The magnetization curve of the spin-(½, 1) Heisenberg comb on a J₁–J₂ backbone

Each cell n ∈ ℤ has spins aₙ and bₙ of lengths ½ and 1 (ħ = 1), and

H = H₀ − h Sᶻ_total, with H₀ = Σₙ [aₙ·aₙ₊₁ + 0.5 aₙ·bₙ + aₙ·aₙ₊₂].

Bound M, the ground state's Sᶻ per cell, for h ≥ 0.

Bounds on energies, M and h are rounded outwards (lower ones down, upper ones up). Widths come from the printed bounds.

Let e(h) be the ground-state energy per cell. At h = 2.1, the translates of

K = 0.5 a₁·a₂ + 0.5 a₂·a₃ + 0.24 a₁·b₁ + 0.26 a₂·b₂ + a₁·a₃ − aᶻ₁ − 0.38 aᶻ₂ − 0.72 aᶻ₃ − 1.02 bᶻ₁ − 1.08 bᶻ₂

add up to H. The lowest sectors of K begin at −1.861 for total Sᶻ = ½ (18 states), −2.845 for 3/2 (12), −2.9283 for 5/2 (5) and −2.4 for 7/2 (1). So e(2.1) ≥ −2.929.

Below, L ≤ e comes in the same way from clusters of up to nine spins, with optimized weights. These are separate certificates, which are not printed, and L(2.1) = −2.806 improves on the bound from K. A matrix-product state with ⟨H₀⟩ ≤ ε and magnetization m (both rounded safely) gives e ≤ U = ε − hm, rounded up. Reversing all spins shows that M ≥ 0 for h > 0. A ground state at h is a trial state at h′, so (h′ − h)M ≤ U(h) − L(h′), and the best h′ on each side gives the last column. A cluster certificate proves M = 1.5 for h > 3.662.

h | ε | m | U | L | proved M
0 | −0.7375 | 0 | −0.7375 | −0.797 | within ±0.70
0.3 | −0.6445 | 0.7341 | −0.8647 | −0.946 | 0.22 to 1.05
0.6 | −0.5291 | 0.9999 | −1.129 | −1.202 | 0.61 to 1.11
0.9 | −0.5291 | 1 | −1.4291 | −1.492 | 0.80 to 1.15
1.2 | −0.4981 | 1.0269 | −1.7303 | −1.801 | 0.88 to 1.18
1.5 | −0.4153 | 1.0899 | −2.0501 | −2.125 | 0.94 to 1.21
1.8 | −0.3518 | 1.1284 | −2.3829 | −2.462 | 0.98 to 1.25
2.1 | −0.2785 | 1.1666 | −2.7283 | −2.806 | 1.03 to 1.29
2.4 | −0.2038 | 1.1987 | −3.0806 | −3.152 | 1.06 to 1.32
2.7 | −0.0736 | 1.25 | −3.4486 | −3.499 | 1.10 to 1.35
3 | 0.0921 | 1.3078 | −3.8313 | −3.883 | 1.14 to 1.39
3.3 | 0.2701 | 1.3644 | −4.2324 | −4.273 | 1.22 to 1.44
3.6 | 0.5439 | 1.4433 | −4.6519 | −4.663 | 1.28 to 1.494
3.9 | 0.75 | 1.5 | −5.1 | −5.1 | 1.5

The trial states stay at m ≈ 1 (2/3 of saturation) from h = 0.6 to 0.9, but with U − L up to 0.073 there, M is held only loosely. The trial state at h = 0.9 has, averaged over n, ⟨aᶻₙ⟩ = 0.029, ⟨bᶻₙ⟩ = 0.971, ⟨aₙ·aₙ₊₁⟩ = −0.117, ⟨aₙ·bₙ⟩ = −0.141 and ⟨aₙ·aₙ₊₂⟩ = −0.342.

At h = 0.9, the rows 0.3 and 2.1 give (−0.946 + 1.4291)/0.6 ≤ M ≤ (−1.4291 + 2.806)/1.2. That interval depends on the cluster (a run of sites in the order a₁, b₁, a₂, …) as follows. The row a₁…a₃ beats the −2.929 of K on the same cluster, because K has simple weights in place of the optimal ones.

best of up to three clusters of each length, by the sum of both L | L(0.3) | L(2.1) | M(0.9) | width, as a part of saturation | time
a₁…a₃ | −1.108 | −2.923 | 0.53 to 1.25 | 48% | 0.1 s
a₁…b₃ | −1.081 | −2.921 | 0.58 to 1.25 | 45% | 0.2 s
a₁…a₄ | −1.08 | −2.881 | 0.58 to 1.21 | 42% | 0.3 s
a₁…b₄ | −1.079 | −2.88 | 0.58 to 1.21 | 42% | 0.2 s
first table (up to 9 spins) | −0.946 | −2.806 | 0.80 to 1.15 | 23% | 2 s

The rounded table can't prove an exactly flat plateau, but it limits how wide one can be. A state of magnetization M has ⟨H₀⟩ ≥ L + hM for every row of the first table. To be a ground state it must lie at or below every trial energy, which is possible only between the fields listed here for chosen values of M.

M | ⟨H₀⟩ ≥ | lowest h | highest h
0 | −0.797 | 0 | (−0.6445 + 0.797)/0.7341 ≤ 0.21
1/2 | −0.796 | 0 | (−0.5291 + 0.796)/(1 − 0.5) ≤ 0.54
1 | −0.592 | (−0.592 + 0.6445)/(1 − 0.7341) ≥ 0.19 | (−0.3518 + 0.592)/(1.1284 − 1) ≤ 1.88